Which operators carry a lower bound: 6 electrons in 5 orbitals of the molecule C[SiH2]C1=CO1 with its C3–O bond stretched to 2.00 Å

The molecule C₃H₆OSi (SMILES C[SiH2]C1=CO1, with its heavy atoms numbered from the left), with its C3–O bond stretched from 1.59 to 2.00 Å. Bond lengths in Å: C3–C4 1.32; C4–O 1.29. We keep 6 electrons in 5 localized RHF/6-31G orbitals, and freeze the other 40. Filled in the mean field: 1 = σ(C3–C4), 2 = p(O), 3 = π(C3–C4). Empty: 4 = p(C3) − p(C4) + p(O), 5 = σ*(C3–C4).

Let a_p and b_p remove an up and a down electron from orbital p, and E_pq = a_p†a_q + b_p†b_q. Then H = Σ h_pq E_pq + ½ Σ (pq|rs) (E_pq E_rs − δ_qr E_ps) is defined by these rounded integrals, with h_pq = h_qp and (pq|rs) = (qp|rs) = (rs|pq). Any others are set to zero. That can drop small repulsion integrals. With that and the rounding, this H is only a model of the active space. Energies are in millihartree.
h11 = −3304, h22 = −2352, h33 = −2431, h44 = −2198, h55 = −2028, h15 = −6, h23 = −122, h24 = 60, h34 = 38
(11|11) = 751, (11|22) = 321, (11|33) = 514, (11|44) = 494, (11|55) = 677, (22|22) = 674, (22|33) = 285, (22|44) = 404, (22|55) = 338, (33|33) = 482, (33|44) = 420, (33|55) = 493, (44|44) = 502, (44|55) = 508, (55|55) = 665
(12|12) = 3, (13|13) = 63, (14|14) = 23, (15|15) = 147, (23|23) = 13, (24|24) = 82, (25|25) = 4, (34|34) = 104, (35|35) = 27, (45|45) = 36
(11|15) = 7, (11|23) = 16, (11|24) = −65, (22|15) = −40, (22|23) = −4, (22|24) = 130, (22|34) = −59, (33|15) = 47, (33|23) = −3, (33|24) = −49, (33|34) = 55, (44|15) = −52, (44|23) = 24, (44|24) = −37, (44|34) = −56, (55|15) = −10, (55|23) = 18, (55|24) = −64, (55|34) = −8
(12|13) = 5, (12|14) = −8, (12|25) = −2, (12|35) = −6, (12|45) = 6, (13|14) = −4, (13|25) = −12, (13|35) = 16, (13|45) = 40, (14|25) = 5, (14|35) = 21, (14|45) = −13, (15|23) = −27, (15|24) = 11, (15|34) = 93, (23|24) = −18, (23|34) = −30, (24|34) = 6, (25|45) = −11

E₀ is the lowest energy of this finite-basis H for 6 electrons with total spin 0. ⟨H⟩ is linear in the moments γ_pq = ⟨E_pq⟩ and Γ(pq|rs) = ⟨E_pq E_rs⟩ − δ_qr γ_ps, the spin-free one- and two-electron reduced density matrices (RDMs). As H is real, we can take the state to be real, with γ_pq = γ_qp and Γ(pq|rs) = Γ(rs|pq) = Γ(qp|sr). Minimizing ⟨H⟩ over all values of the moments that meet a chosen set of necessary conditions is a semidefinite program, and gives a lower bound (the variational 2-RDM method, or bootstrap).

Our operators are the excitations E_pq, the triplet excitations M_pq = √6 b_p†a_q, the singlet pairs S_pq = b_q a_p + b_p a_q, the triplet pairs T_pq = √6 a_q a_p, the hole pairs S† and T†, and c_p = √2 a_p and c†. The square roots only clear fractions. Averaging a state over all directions of its spin leaves γ and Γ unchanged, so we always do so, for trial states too. Then γ and Γ determine the averages of our operators' products. Normal ordering gives
⟨E_pq†E_rs⟩ = δ_pr γ_qs + Γ(qp|rs)
⟨M_pq†M_rs⟩ = 3δ_pr γ_qs − Γ(qp|rs) − 2Γ(qs|rp)
⟨S_pq†S_rs⟩ = Γ(pr|qs) + Γ(ps|qr)
⟨T_pq†T_rs⟩ = Γ(pr|qs) − Γ(ps|qr)
For holes, add 2δ_pq w_rs + 2δ_rs w_pq − δ_ps w_rq − δ_rq w_ps to each Γ(pq|rs), where w = δ − γ.

The N-representability conditions that we impose are:
- Sum rules, two for the number of electrons and one for the total spin: Σ γ_pp = 6, Σ_r Γ(pq|rr) = 5γ_pq and Σ_r Γ(pr|rq) = −γ_pq.
- Box bounds: 0 ≤ γ_pp ≤ 2, 0 ≤ Γ(pp|qq) ≤ 4, and any other γ is within ±1 and Γ within ±2.
- ⟨A†A⟩ ≥ 0 for each single operator A above.
- The square O†O has ⟨O†O⟩ ≥ 0 for every real combination O of the operators in a chosen basis, so that their moment matrix ⟨A†B⟩ is positive semidefinite. It has a block for each type of operator, and the constant 1 counts as type E. Complete blocks give the P (S, T), Q (S†, T†) and G (E, M) conditions.

This H is small enough to diagonalize, so we do that first. To make a trial state, we take the main kets of the exact lowest state, and optimize and round their amplitudes. This trial state, which we don't normalize, gives an upper bound. In its kets, pq creates the singlet pair a_p†b_q† + a_q†b_p†, and pp creates a_p†b_p†.
ψ = 500|11 22 33⟩ − 61|11 22 44⟩ − 35|11 33 44⟩ − 27|22 33 55⟩ − 16|11 22 34⟩ − 15|15 22 34⟩ + 9|13 22 45⟩ − 7|11 22 55⟩ − 5|11 23 44⟩ − 5|15 22 44⟩ − 5|22 33 44⟩ + 5|22 44 55⟩ − 4|11 24 33⟩ − 2|15 23 44⟩ + 2|33 44 55⟩
Its energy is U ≈ −9986.011, and its correlation energy, counted from its first ket, is 41. The orbitals hold 1.99, 1.99, 1.96, 0.05 and 0.01 electrons. By the gap we mean U minus the lower bound, and by a gain or loss a rise or fall of the lower bound. We also use E₀ to judge our progress and decide when to stop.

We start with all 111 operators in the basis. The bound is then −9986.950, and the gap is 0.939. Adding the T1 and T2 conditions as well, ⟨O†O + OO†⟩ ≥ 0 for every cubic O, would leave 0.106. The question is which of our operators the bound needs, if we let the gap grow to a limit of about 6.2. Choices are made before rounding, and ties or very near ties are broken arbitrarily. Gains, losses and computed bounds follow from the rounded gaps, so a very small gain or loss shows as zero. Moments, matrix entries, weights and other diagnostics are each rounded from unrounded values, so they can disagree in the last digits, or show as zero when small. Numbers are computed in floating point unless they are called proved. Proved bounds are rounded outwards, and the windows between them come from the printed numbers, as do percentages. By the minimizer we mean the optimal moments, taken near their analytic centre if they aren't unique.

Leaving aside the smallest blocks:
block | operators | gap without it | gap with no other block
E | 26 | 68.0 | 47.5
M | 25 | 2.630 | 138.8
S | 15 | 2.028 | 1888
S† | 15 | 8.68 | 1521
T | 10 | 0.939 | 6015
T† | 10 | 1.774 | 5960

The dual solution is a certificate: it writes ⟨H⟩ as the bound plus nonnegative terms, such as weighted squares. A term's slack is its value in ψ, so the slacks add up to the gap and show where the bound, or ψ, falls short. In a tight certificate, an operator's square can therefore have a large weight only if the operator nearly annihilates ψ. A certificate's split into squares isn't unique, so squares that we quote in different places can come from different splits.

These are some of the certificate's main squares:
weight | operator | slack
590 | E15 + 0.22 E34 + 0.1 E43 − 0.08 E44 + … | 0.18
190 | S22† + 0.53 S24† − 0.1 S23† + 0.07 S44† + … | 0.01
133 | E34 + 0.32 E24 − 0.19 E44 + 0.53 + … | 0.13
52 | M15 + 0.72 M34 + 0.38 M24 − 0.3 M33 + … | 0.04
34 | E22 + 0.99 E44 + 0.99 E33 − 3.96 + … | 0.04
To see why E15 and E43 go together, note that E15|15 22 34⟩ = 2 E43|11 22 33⟩ and E15|13 22 45⟩ = −E43|11 22 33⟩. In ψ, |15 22 34⟩, |13 22 45⟩ and |11 22 33⟩ have amplitudes −15, 9 and 500, so they cancel in E15 + 0.078 E43. Its square averages to 0.0065 in ψ, against 0.018 for E15 alone.
Note that S22†|11 33 44⟩ = S44†|11 22 33⟩. These kets have amplitudes −35 and 500 in ψ, so they cancel in S22† + 0.07 S44†. Its square averages to less than 0.00001 in ψ, against 0.019 for S22† alone.
Since E34 puts an electron into the nearly full π(C3–C4), it nearly annihilates ψ, and its square averages to only 0.045 there.

We first remove the whole of blocks T, c and c†, which leaves a gap of 0.939. We then try removing each operator in turn, and drop E11, E12, E52, M12, M13, M14, M21, M22, M25, M31, M35, M41, M45, M52, M53, M54, S12, S13, S14, S15, S25, S35, S45, S25†, T12†, T13†, T14†, T23†, T25†, T35† and T45†, which add little. That leaves a gap of 0.958. From here we remove one operator at a time. Removing an operator is like adding an infinite ε to its diagonal entry in the moment matrix. As ε grows, the bound falls at the rate Z, the operator's diagonal entry in the certificate's Gram matrix. But Z shrinks as other operators take over, at first over the range r = −Z/(dZ/dε). So Zr is a rough guide to the loss. It is usually too low, and far too low if the others can't take over fully. One extra solve gives Z and r for every operator, from the interior-point solver's Hessian on the central path at a barrier weight of gap/200. The first time, we try every removal by solving again. After that we try the four with the least Zr, five at random, and those that lost least when last tried. We take the one that loses least, and the tables show it with a random sample of the others that we tried.

Next we remove these, with the gap after each: S14† → 0.967; S35† → 0.979; S23 → 0.992; S34 → 1.012.

With 56 operators left, the gap is 1.012. We try 9 removals, and show 8.
operator | Z | r | Zr | loss
E25 | 55 | 0.0010 | 0.055 | 1.838
M11 | 43 | 0.0012 | 0.052 | 0.035
M33 | 29 | 0.0011 | 0.032 | 0.050
S24 | 0.26 | 0.063 | 0.016 | 0.022
S12† | 5.0 | 0.0018 | 0.009 | 0.040
S33† | 27 | 0.012 | 0.32 | 1.381
T15† | 162 | 0.013 | 2.1 | 0.844
T24† | 57 | 0.00030 | 0.017 | 0.070
We remove S24.
The new minimizer has Γ(25|45) = 0.004 (0.000 in ψ; coefficient −22 in ⟨H⟩, counting every term with this moment). For A = S55, B = S24, C = S11 and D = S33,
⟨A†A⟩ = 2Γ(55|55) = 0.01328
⟨A†B⟩ = 2Γ(25|45) = 0.0078, ⟨B†B⟩ = Γ(22|44) + Γ(24|42) = 0.041
⟨A†C⟩ = 2Γ(15|15) = −0.2203, ⟨B†C⟩ = 2Γ(12|14) = −0.001, ⟨C†C⟩ = 2Γ(11|11) = 3.96
⟨A†D⟩ = 2Γ(35|35) = −0.053, ⟨B†D⟩ = 2Γ(23|43) = 0.00, ⟨C†D⟩ = 2Γ(13|13) = 0.01, ⟨D†D⟩ = 2Γ(33|33) = 3.90
So O = A − 0.2B + 0.06C + 0.01D has ⟨O†O⟩ = −0.0010, against 0.0018 in ψ.

With 55 operators left, the gap is 1.034. We try 11 removals, and show 8.
operator | Z | r | Zr | loss
E21 | 12 | 0.023 | 0.28 | 0.397
E23 | 2.4 | 0.0042 | 0.010 | 0.170
E31 | 72 | 0.052 | 3.7 | 1.926
E33 | 41 | 0.0039 | 0.16 | 0.586
M11 | 38 | 0.0010 | 0.038 | 0.030
M33 | 26 | 0.0010 | 0.026 | 0.045
M51 | 0.31 | 2.5 | 0.78 | 1.913
S55 | 81 | 0.016 | 1.3 | 1.335
We remove M11, which flips the spin in σ(C3–C4). That makes M24 matter more: its loss rises from 0.479 to 0.650.
The new minimizer has Γ(44|55) = 0.018 (0.008 in ψ). For A = M55, B = M11, C = M44 and D = M33,
⟨A†A⟩ = 3γ55 − 3Γ(55|55) = 0.02445
⟨A†B⟩ = −Γ(11|55) − 2Γ(15|51) = −0.01876, ⟨B†B⟩ = 3γ11 − 3Γ(11|11) = 0.0216
⟨A†C⟩ = −Γ(44|55) − 2Γ(45|54) = −0.02051, ⟨B†C⟩ = −Γ(11|44) − 2Γ(14|41) = 0.01084, ⟨C†C⟩ = 3γ44 − 3Γ(44|44) = 0.0310
⟨A†D⟩ = −Γ(33|55) − 2Γ(35|53) = 0.00924, ⟨B†D⟩ = −Γ(11|33) − 2Γ(13|31) = −0.01087, ⟨C†D⟩ = −Γ(33|44) − 2Γ(34|43) = −0.02080, ⟨D†D⟩ = 3γ33 − 3Γ(33|33) = 0.0258
So O = A + 0.8B + 0.8C + 0.6D has ⟨O†O⟩ = −0.00087, against 0.0019 in ψ.

With 54 operators left, the gap is 1.064. We try 11 removals, and show 6.
operator | Z | r | Zr | loss
E15 | 582 | 0.37 | 215 | 91.8
E23 | 2.4 | 0.0049 | 0.012 | 0.150
E42 | 0.39 | 0.088 | 0.034 | 0.569
M23 | 2.7 | 0.0082 | 0.022 | 0.045
M33 | 3.1 | 0.016 | 0.050 | 0.105
M44 | 2.5 | 0.0079 | 0.020 | 0.039
We remove M44. That makes E22 matter more: its loss rises from 0.339 to 0.916.

With 53 operators left, the gap is 1.103. We try 10 removals, and show 6.
operator | Z | r | Zr | loss
E15 | 585 | 0.45 | 263 | 96.6
E23 | 2.2 | 0.0049 | 0.011 | 0.157
E53 | 0.027 | 1.5 | 0.041 | 0.071
M23 | 2.5 | 0.010 | 0.025 | 0.058
M32 | 1.0 | 0.050 | 0.050 | 0.115
S12† | 2.0 | 0.0054 | 0.011 | 0.060
We remove M23, which moves an electron from π(C3–C4) to p(O) and flips its spin. That makes the constant matter more: its loss rises from 1.116 to 1.484.

With 52 operators left, the gap is 1.161. We try 8 removals.
operator | Z | r | Zr | loss
E14 | 67 | 0.012 | 0.80 | 2.12
E21 | 12 | 0.021 | 0.25 | 4.38
E23 | 3.0 | 0.0065 | 0.020 | 14.98
E55 | 1.1 | 0.022 | 0.024 | 0.096
M55 | 1.2 | 0.023 | 0.028 | 0.047
S33 | 0.24 | 0.69 | 0.17 | 0.868
S12† | 1.9 | 0.0047 | 0.009 | 0.059
T24† | 69 | 0.00021 | 0.014 | 0.059
We remove M55, which flips the spin in σ*(C3–C4).

With 51 operators left, the gap is 1.208. We try 9 removals, and show 6.
operator | Z | r | Zr | loss
E33 | 37 | 0.0042 | 0.16 | 1.430
E51 | 3.9 | 1.9 | 7.4 | 14.84
M24 | 57 | 0.0039 | 0.22 | 0.551
S12† | 1.9 | 0.0038 | 0.007 | 0.030
S45† | 0.23 | 0.89 | 0.20 | 0.350
T24† | 70 | 0.00022 | 0.015 | 0.052
We remove S12†, which puts a singlet pair into σ(C3–C4) and p(O).
The new minimizer has Γ(11|23) = 0.018 (0.007 in ψ; coefficient 32 in ⟨H⟩). For A = S13†, B = S12† and C = S45†,
⟨A†A⟩ = 2 − γ11 − γ33 + Γ(11|33) + Γ(13|31) = 0.011
⟨A†B⟩ = −γ23 + Γ(11|23) + Γ(12|31) = 0.0119, ⟨B†B⟩ = 2 − γ11 − γ22 + Γ(11|22) + Γ(12|21) = 0.005
⟨A†C⟩ = Γ(14|35) + Γ(15|34) = −0.146, ⟨B†C⟩ = Γ(14|25) + Γ(15|24) = −0.015, ⟨C†C⟩ = 2 − γ44 − γ55 + Γ(44|55) + Γ(45|54) = 1.95
So O = A − 0.8B + 0.1C has ⟨O†O⟩ = −0.012, against 0.0028 in ψ.

With 50 operators left, the gap is 1.238. We try 12 removals, and show 5.
operator | Z | r | Zr | loss
E32 | 1.3 | 0.029 | 0.038 | 1.122
E55 | 1.4 | 0.034 | 0.048 | 43.2
M33 | 7.2 | 0.048 | 0.35 | 0.701
T24† | 66 | 0.00021 | 0.014 | 0.043
T34† | 43 | 0.017 | 0.73 | 0.945
We remove T24†. That makes M24 matter more: its loss rises from 0.522 to 1.220.
The new minimizer has γ44 = 0.0513 (0.0486 in ψ) and γ55 = 0.0151 (0.0133 in ψ). For A = T24† and B = T15†,
⟨A†A⟩ = 6 − 3γ22 − 3γ44 + Γ(22|44) − Γ(24|42) = 0
⟨A†B⟩ = Γ(12|54) − Γ(14|52) = −0.0019, ⟨B†B⟩ = 6 − 3γ11 − 3γ55 + Γ(11|55) − Γ(15|51) = 0.0010
So O = A + 0.8B has ⟨O†O⟩ = −0.0024, against 0.0016 in ψ.

With 49 operators left, the gap is 1.281. We try 11 removals, and show 6.
operator | Z | r | Zr | loss
E15 | 583 | 0.50 | 292 | 112.6
E32 | 1.2 | 0.030 | 0.036 | 1.098
E53 | 0.033 | 1.6 | 0.053 | 0.103
E55 | 1.3 | 0.033 | 0.043 | 43.2
M32 | 0.44 | 0.13 | 0.057 | 0.099
S15† | 6.6 | 0.027 | 0.18 | 9.62
We remove M32, which moves an electron from p(O) to π(C3–C4) and flips its spin.

With 48 operators left, the gap is 1.380. We try 12 removals, and show 7.
operator | Z | r | Zr | loss
1 | 632 | 0.00027 | 0.17 | 1.442
E23 | 6.3 | 0.0070 | 0.044 | 15.13
E53 | 0.035 | 1.5 | 0.053 | 0.101
E54 | 5.4 | 0.024 | 0.13 | 1.078
S33 | 0.25 | 0.63 | 0.16 | 0.819
S34† | 18 | 0.015 | 0.27 | 0.716
S45† | 0.22 | 0.90 | 0.20 | 0.346
We remove E53, which moves an electron from π(C3–C4) to σ*(C3–C4).
The new minimizer has Γ(25|35) = 0.04 (0.00 in ψ; coefficient 0 in ⟨H⟩) and Γ(35|53) = −0.0148 (−0.0123 in ψ; coefficient 27 in ⟨H⟩). For A = E25, B = E35, C = E54 and D = E53,
⟨A†A⟩ = γ55 + Γ(25|52) = 0.0008
⟨A†B⟩ = Γ(25|53) = −0.00014, ⟨B†B⟩ = γ55 + Γ(35|53) = 0.0007
⟨A†C⟩ = Γ(25|45) = 0.0037, ⟨B†C⟩ = Γ(35|45) = −0.0005, ⟨C†C⟩ = γ44 + Γ(45|54) = 0.05
⟨A†D⟩ = Γ(25|35) = 0.042, ⟨B†D⟩ = Γ(35|35) = −0.040, ⟨C†D⟩ = γ34 + Γ(35|54) = −0.05, ⟨D†D⟩ = γ33 + Γ(35|53) = 1.94
So O = A − 0.8B − 0.1C − 0.04D has ⟨O†O⟩ = −0.0021, against 0.0024 in ψ.

Next we remove S22, which leaves a gap of 1.617.

With 46 operators left, the gap is 1.617. We try 12 removals, and show 5.
operator | Z | r | Zr | loss
E23 | 6.7 | 0.0069 | 0.046 | 15.16
E44 | 45 | 0.0070 | 0.32 | 5.55
E54 | 5.2 | 0.027 | 0.14 | 1.40
E55 | 1.3 | 0.031 | 0.040 | 43.3
S13† | 41 | 0.018 | 0.74 | 0.365
We remove S13†, which puts a singlet pair into σ(C3–C4) and π(C3–C4).
The new minimizer has Γ(11|33) = 3.887 (3.904 in ψ). For A = S13† and B = S45†,
⟨A†A⟩ = 2 − γ11 − γ33 + Γ(11|33) + Γ(13|31) = 0
⟨A†B⟩ = Γ(14|35) + Γ(15|34) = −0.155, ⟨B†B⟩ = 2 − γ44 − γ55 + Γ(44|55) + Γ(45|54) = 1.95
So O = A + 0.1B has ⟨O†O⟩ = −0.012, against 0.0026 in ψ.

Next we remove these, with the gap after each: S45† → 1.982; M42 → 2.526; M33 → 3.14; S44 → 3.86.

With 41 operators left, the gap is 3.86. We try 11 removals, and show 6.
operator | Z | r | Zr | loss
E31 | 78 | 0.036 | 2.8 | 53.9
E32 | 3.7 | 0.020 | 0.074 | 6.45
E35 | 198 | 0.0074 | 1.5 | 27.7
E55 | 1.3 | 0.031 | 0.040 | 43.4
S23† | 42 | 0.0090 | 0.38 | 24.86
T15† | 144 | 0.0021 | 0.30 | 0.40
We remove T15†, which puts a triplet pair into σ(C3–C4) and σ*(C3–C4).
The new minimizer has γ55 = 0.0168 (0.0133 in ψ) and Γ(13|54) = −0.008 (−0.003 in ψ; coefficient 80 in ⟨H⟩). For A = T15† and B = T34†,
⟨A†A⟩ = 6 − 3γ11 − 3γ55 + Γ(11|55) − Γ(15|51) = 0
⟨A†B⟩ = Γ(13|54) − Γ(14|53) = −0.0081, ⟨B†B⟩ = 6 − 3γ33 − 3γ44 + Γ(33|44) − Γ(34|43) = 0.003
So O = A + 0.8B has ⟨O†O⟩ = −0.011, against 0.0004 in ψ.

Next we remove these, with the gap after each: T34† → 4.26; S11 → 4.98.

With 38 operators left, the gap is 4.98. We try 11 removals, and show 8.
operator | Z | r | Zr | loss
E32 | 4.2 | 0.017 | 0.071 | 6.33
E33 | 83 | 0.011 | 0.91 | 2.09
E55 | 2.5 | 0.022 | 0.055 | 43.5
S33 | 0.10 | 2.1 | 0.21 | 0.15
S55 | 29 | 0.011 | 0.32 | 0.15
S23† | 53 | 0.0091 | 0.48 | 24.68
S33† | 59 | 0.074 | 4.4 | 5.62
S55† | 0.52 | 3.0 | 1.6 | 10.40
We remove S33, which takes a singlet pair from π(C3–C4).
The new minimizer has Γ(35|35) = −0.141 (−0.03 in ψ; coefficient 27 in ⟨H⟩), Γ(33|33) = 1.95 and Γ(55|55) = 0.0044. For O = S55 + 0.07 S33,
⟨O†O⟩ = 2Γ(55|55) + 0.0098Γ(33|33) + 0.28Γ(35|35) = 0.0088 + 0.0191 − 0.0395 = −0.0116, against 0.024 in ψ.

Next we remove S55, which leaves a gap of 5.13.

With 36 operators left, the gap is 5.13. We try 11 removals, and show 7.
operator | Z | r | Zr | loss
E13 | 129 | 0.011 | 1.4 | 25.3
E31 | 58 | 0.032 | 1.9 | 53.3
E33 | 101 | 0.016 | 1.6 | 2.58
E55 | 4.0 | 0.021 | 0.084 | 43.6
M24 | 3.0 | 0.12 | 0.36 | 1.01
M51 | 0.58 | 5.2 | 3.0 | 5.25
S15† | 16 | 0.019 | 0.30 | 32.5
We remove M24. That makes E42 matter more: its loss rises from 1.35 to 2.04.
The new minimizer has Γ(12|45) = 0.012 (0.001 in ψ; coefficient 12 in ⟨H⟩) and Γ(14|25) = −0.09 (0.00 in ψ; coefficient 10 in ⟨H⟩). For A = M15, B = M24 and C = M51,
⟨A†A⟩ = 3γ55 − 2Γ(11|55) − Γ(15|51) = 0.023
⟨A†B⟩ = −2Γ(12|45) − Γ(15|42) = −0.024, ⟨B†B⟩ = 3γ44 − 2Γ(22|44) − Γ(24|42) = 0.040
⟨A†C⟩ = −3Γ(15|15) = 0.32, ⟨B†C⟩ = −2Γ(14|25) − Γ(15|24) = 0.19, ⟨C†C⟩ = 3γ11 − 2Γ(11|55) − Γ(15|51) = 5.93
So O = A + 0.7B − 0.1C has ⟨O†O⟩ = −0.022, against 0.027 in ψ.

Every removal that we try now would take the gap past our limit, so we stop. A check of all the removals shows that the cheapest, of M34, would raise it to 8.03. We end with these 35 operators, for which the bound is −9992.15 and the gap is 6.14:
Block E: all but E11, E12, E52 and E53
Block M: M15, M34, M43, M51
Block S†: all but S12†, S13†, S14†, S25†, S35† and S45†

Losses don't add. Two operators that can stand in for each other lose more together than the sum, and two that need each other lose less. We try a random 40 of the 435 pairs that share an orbital or a block. These are the three that lose most relative to the sum, the two that lose least, and two more at random:
A | B | without A | without B | without both
E14 | E42 | 2.06 | 2.04 | 3.79
E15 | E34 | 196.8 | 48.2 | 503
E15 | E44 | 196.8 | 6.13 | 224.1
E21 | E51 | 51.8 | 13.63 | 64.3
E22 | S24† | 1.99 | 5.08 | 769
E23 | E51 | 15.60 | 13.63 | 121.7
E33 | E43 | 2.30 | 59.5 | 67.2

The sum-of-squares certificate for the conditions that we chose, rounded to rational numbers and verified in exact arithmetic, proves E₀ ≥ −9992.16. These are some of its main squares:
weight | operator | slack
565 | E15 + 0.22 E34 + 0.11 E43 − 0.08 E44 + … | 0.5
185 | S22† + 0.47 S24† + 0.08 S44† − 0.05 S34† + … | 0.1
145 | M15 + 0.25 M34 − 0.06 M51 − 0.06 M43 | 0.1
120 | E44 + 0.94 E33 + 0.85 E22 − 3.59 + … | 0.3
88 | E34 + 0.12 E43 − 0.1 E55 + 0.09 E51 + … | 0.1
71 | S33† + 0.55 S34† + 0.42 S11† + 0.34 S15† + … | 1.1
Since E15 puts an electron into the nearly full σ(C3–C4), it nearly annihilates ψ, and its square averages to only 0.018 there.

With the trial state, we have proved −9992.16 ≤ E₀ ≤ −9986.01, a window of 6.15, or 15% of ψ's correlation energy. Our earlier diagonalization gave E₀ ≈ −9986.10, so the lower bound is off by 6.06 and the upper by 0.09.